Temple's inequality by Wick ordering in three dimensions

(a) A particle in three dimensions has H = −∇² + V with V = x⁴/2 + x²y²/5 + 2x²z² + y⁴/2 + z⁴/2 + 4x² + y² + 4z² (ħ²/2m = 1). E₀ is its lowest energy. Enclose E₀ from the mean and variance of H in a Gaussian.
(b) As in (a), with V = x⁴/2 + 2x²y² + 2x²z² + y⁴/2 + z⁴/2 + 4x² + y² + 4z².

Bounds are rounded outwards (lower ones down, upper ones up), and energy variances are rounded up. Gaps and percentages come from the rounded numbers as printed.

(a) The ground state is unchanged by every reversal of coordinates that keeps V; let E₁ be the next such level. With V₀ = 4x² + 9y²/4 + 4z²,
  V − V₀ = (1/2)(x² + y²/5)² + (12/25)(y² − 125/96)² + z⁴/2 + 2x²z² − 625/768
V₀'s first such excited state is the one that grows as y² times its Gaussian, at 2 + 3/2 + 2 + 3 + 3 = 23/2, so E₁ ≥ 23/2 − 625/768 > 53/5 = ρ. If E₁ ≥ ρ, then (H − E₀)(H − ρ) ≥ 0, so a state of mean energy η < ρ and variance σ² gives Temple's bounds η − σ²/(ρ − η) ≤ E₀ ≤ η.

If a Gaussian φ² gives x the variance α, the Wick powers :x²: = x² − α, :x³: = x³ − 3αx and :x⁴: = x⁴ − 6αx² + 3α² are orthogonal, with ⟨(:xⁿ:)²⟩ = n!αⁿ. Mixed powers are their products. In them, the constant term of Hφ/φ is η and the rest gives σ².

Take φ = e^(−5x²/4 − 3y²/4 − 5z²/4), with variances (1/5, 1/3, 1/5). Then
  Hφ/φ = x⁴/2 + x²y²/5 + 2x²z² + y⁴/2 + z⁴/2 − 9x²/4 − 5y²/4 − 9z²/4 + 13/2
    = (1/2):x⁴: + (1/5):x²y²: + 2:x²z²: + (1/2):y⁴: + (1/2):z⁴: − (71/60):x²: − (21/100):y²: − (5/4):z²: + 1669/300
  σ² = (1/2)²(24/625) + (1/5)²(4/225) + 2²(4/625) + (1/2)²(8/27) + (1/2)²(24/625) + (71/60)²(2/25) + (21/100)²(2/9) + (5/4)²(2/25) ≤ 0.367
with 34% of that from :z²:. So η = 1669/300 and E₀ ≥ 1669/300 − 0.367/(53/5 − 1669/300) > 5.490.

Take φ = e^(−9x²/8 − 3y²/4 − 9z²/8), with variances (2/9, 1/3, 2/9). Then
  Hφ/φ = x⁴/2 + x²y²/5 + 2x²z² + y⁴/2 + z⁴/2 − 17x²/16 − 5y²/4 − 17z²/16 + 6
    = (1/2):x⁴: + (1/5):x²y²: + 2:x²z²: + (1/2):y⁴: + (1/2):z⁴: + (83/720):x²: − (37/180):y²: + (7/144):z²: + 4487/810
  σ² = (1/2)²(128/2187) + (1/5)²(16/729) + 2²(64/6561) + (1/2)²(8/27) + (1/2)²(128/2187) + (83/720)²(8/81) + (37/180)²(2/9) + (7/144)²(8/81) ≤ 0.155
with 48% of that from :y⁴:. So η = 4487/810 and E₀ ≥ 4487/810 − 0.155/(53/5 − 4487/810) > 5.508.

So 5.508 ≤ E₀ ≤ 5.540, a gap of 0.58% of the zero-point energy. Numerically (uncertified) E₀ ≈ 5.5288. On the same scale the lower bounds 5.490 and 5.508 miss it by 0.70% and 0.38%, and the upper bounds 5.564 and 5.540 by 0.64% and 0.20%.

(b) With V₀ = 4x² + 9y²/4 + 4z²,
  V − V₀ = x⁴/2 + (1/2)(y² − 5/4)² + z⁴/2 + 2x²y² + 2x²z² − 25/32
V₀'s first such excited state is the one that grows as y² times its Gaussian, at 2 + 3/2 + 2 + 3 + 3 = 23/2, so E₁ ≥ 23/2 − 25/32 > 107/10 = ρ.

Take φ = e^(−5x²/4 − 3y²/4 − 5z²/4), with variances (1/5, 1/3, 1/5). Then
  Hφ/φ = x⁴/2 + 2x²y² + 2x²z² + y⁴/2 + z⁴/2 − 9x²/4 − 5y²/4 − 9z²/4 + 13/2
    = (1/2):x⁴: + 2:x²y²: + 2:x²z²: + (1/2):y⁴: + (1/2):z⁴: − (7/12):x²: + (3/20):y²: − (5/4):z²: + 341/60
  σ² = (1/2)²(24/625) + 2²(4/225) + 2²(4/625) + (1/2)²(8/27) + (1/2)²(24/625) + (7/12)²(2/25) + (3/20)²(2/9) + (5/4)²(2/25) ≤ 0.348
with 36% of that from :z²:. So η = 341/60 and E₀ ≥ 341/60 − 0.348/(107/10 − 341/60) > 5.613.

Take φ = e^(−5x²/4 − 3y²/4 − 9z²/8), with variances (1/5, 1/3, 2/9). Then
  Hφ/φ = x⁴/2 + 2x²y² + 2x²z² + y⁴/2 + z⁴/2 − 9x²/4 − 5y²/4 − 17z²/16 + 25/4
    = (1/2):x⁴: + 2:x²y²: + 2:x²z²: + (1/2):y⁴: + (1/2):z⁴: − (97/180):x²: + (3/20):y²: + (1/240):z²: + 30619/5400
  σ² = (1/2)²(24/625) + 2²(4/225) + 2²(16/2025) + (1/2)²(8/27) + (1/2)²(128/2187) + (97/180)²(2/25) + (3/20)²(2/9) + (1/240)²(8/81) ≤ 0.23
with 32% of that from :y⁴:. So η = 30619/5400 and E₀ ≥ 30619/5400 − 0.23/(107/10 − 30619/5400) > 5.624.

So 5.624 ≤ E₀ ≤ 5.671, a gap of 0.83% of the zero-point energy. Numerically (uncertified) E₀ ≈ 5.6560. On the same scale the lower bounds 5.613 and 5.624 miss it by 0.76% and 0.57%, and the upper bounds 5.684 and 5.671 by 0.50% and 0.27%.